Rydberg blockade on an 18-site patch of the honeycomb lattice, at detuning Δ = 4

18 atoms sit on a triangular grid of spacing 1 (dots are empty):
 1   .   .   .   .   .   .
   2   .   .   3   4   .   .
 5   .   6   7   .   .   .
   8   9   .  10  11   .   .
 .   .  12  13   .  14  15
   .   .   .  16  17   .  18
A radius of 2.3 blockades 57 pairs. No such pair may be doubly excited. In units of half the Rabi frequency, H = −Σ σˣᵢ − Δk on the allowed configurations, where k counts excited atoms and Δ = 4. Bound the lowest energy E₀.

Bounds, including those on Hψ/ψ, ⟨k⟩ and the cliques' levels, are rounded outwards (lower ones down, upper ones up). Widths come from the printed bounds.

Keeping the blockade only inside the cliques {1}, {2,5,6,8,9}, {3,4,7,10,11}, {12,13,16}, {14,15,17,18} enlarges the space, which can only lower the energy. Each clique is then a superatom whose drive grows as √size, with lowest level −(4 + √(16 + 4×5))/2 = −5, −(4 + √(16 + 4×4))/2 > −4.829, −(4 + √(16 + 4×3))/2 > −4.646 and −(4 + √(16 + 4×1))/2 > −4.237, so E₀ ≥ −2×5 − 4.829 − 4.646 − 4.237 = −23.712.

Off-diagonal elements are ≤ 0, so E₀ ≥ min Hψ/ψ for any ψ > 0 (Barta). The N(k) configurations with k excitations leave at most F(k) atoms free to be excited. Take ψ = 1.27ᵏ. Then Hψ/ψ (last column) is lowest for an excited set that leaves the most free:
k | N | such a set | its free atoms | F | −k/1.27 − 4k − 1.27F ≥
0 | 1 | {} | {1…18} | 18 | −22.86
1 | 18 | {1} | {3,4,6…18} | 15 | −23.84
2 | 96 | {1,8} | {3,4,7,10,11,13…18} | 11 | −23.55
3 | 183 | {1,8,18} | {3,4,7,10,11,13,16} | 7 | −23.26
4 | 118 | {1,4,15,16} | {6,8,9} | 3 | −22.96
5 | 16 | {1,3,8,13,15} | {} | 0 | −23.94
So this ψ gives E₀ ≥ −23.94. From above, ψ = 5.1ᵏ weights the rows by N×26.01ᵏ, mostly k = 3 (1.30%), k = 4 (21.80%) and k = 5 (76.88%). The unrounded weights give ⟨k⟩ ≥ 4.755, so E₀ ≤ −(4 + 2/5.1)⟨k⟩ ≤ −20.88.

Now let ψ be any function of k. Barta gives E₀ ≥ −23.45 if every ratio r(k) = ψ(k+1)/ψ(k) has F(k)r(k) ≤ 23.45 − 4k − k/r(k−1). Rounding each down:
  r(0) = 23.45/18 → 1.302
  r(1) = (23.45 − 4 − 1/1.302)/15 → 1.245
  r(2) = (23.45 − 8 − 2/1.245)/11 → 1.258
  r(3) = (23.45 − 12 − 3/1.258)/7 → 1.295
  r(4) = (23.45 − 16 − 4/1.295)/3 → 1.453
and finally 23.45 − 20 − 5/1.453 ≈ 0.0088 ≥ 0. This is a tridiagonal eigenproblem with squared off-diagonals (k+1)F(k) = 18, 30, 33, 28, 15. Rayleigh's upper bound replaces F(k) by its mean (k+1)N(k+1)/N(k), giving 18, 2²×96/18 ≈ 21.3, 3²×183/96 ≈ 17.2, 4²×118/183 ≈ 10.3, 5²×16/118 ≈ 3.39.

Barta's and Rayleigh's bounds, each optimized separately, with parameters counted after symmetry and widths relative to the 2.0555 that driving provably gains below −20:
  ψ(k), from the two tridiagonal eigenvalues (5 parameters): [−23.4449, −20.9497], 121%
  a factor per excited atom (16 parameters): [−22.6663, −22.0157], 32%
  × a function of k (20 parameters): [−22.4011, −22.0163], 19%
  × a factor per free atom (33 parameters, 0.3 s): [−22.1124, −22.0530], 2.9%
  × pair factors at distance 2 in the blockade graph (68 parameters, 0.7 s): [−22.0834, −22.0536], 1.4%
  eigenvector (all 432 configurations): [−22.0556, −22.0555]

Eigenvectors also give E₀ ≥ −20.9192 at Δ = 3.75 and −23.2027 at 4.25. By concavity in Δ, the ground state's ⟨k⟩ lies between 4(22.0555 − 20.9192) = 4.5452 and 4(23.2027 − 22.0555) = 4.5888. So a measurement finds one of the 16 maximum independent sets with probability ≥ ⟨k⟩ − 4 ≥ 0.5452 (numerically 0.64).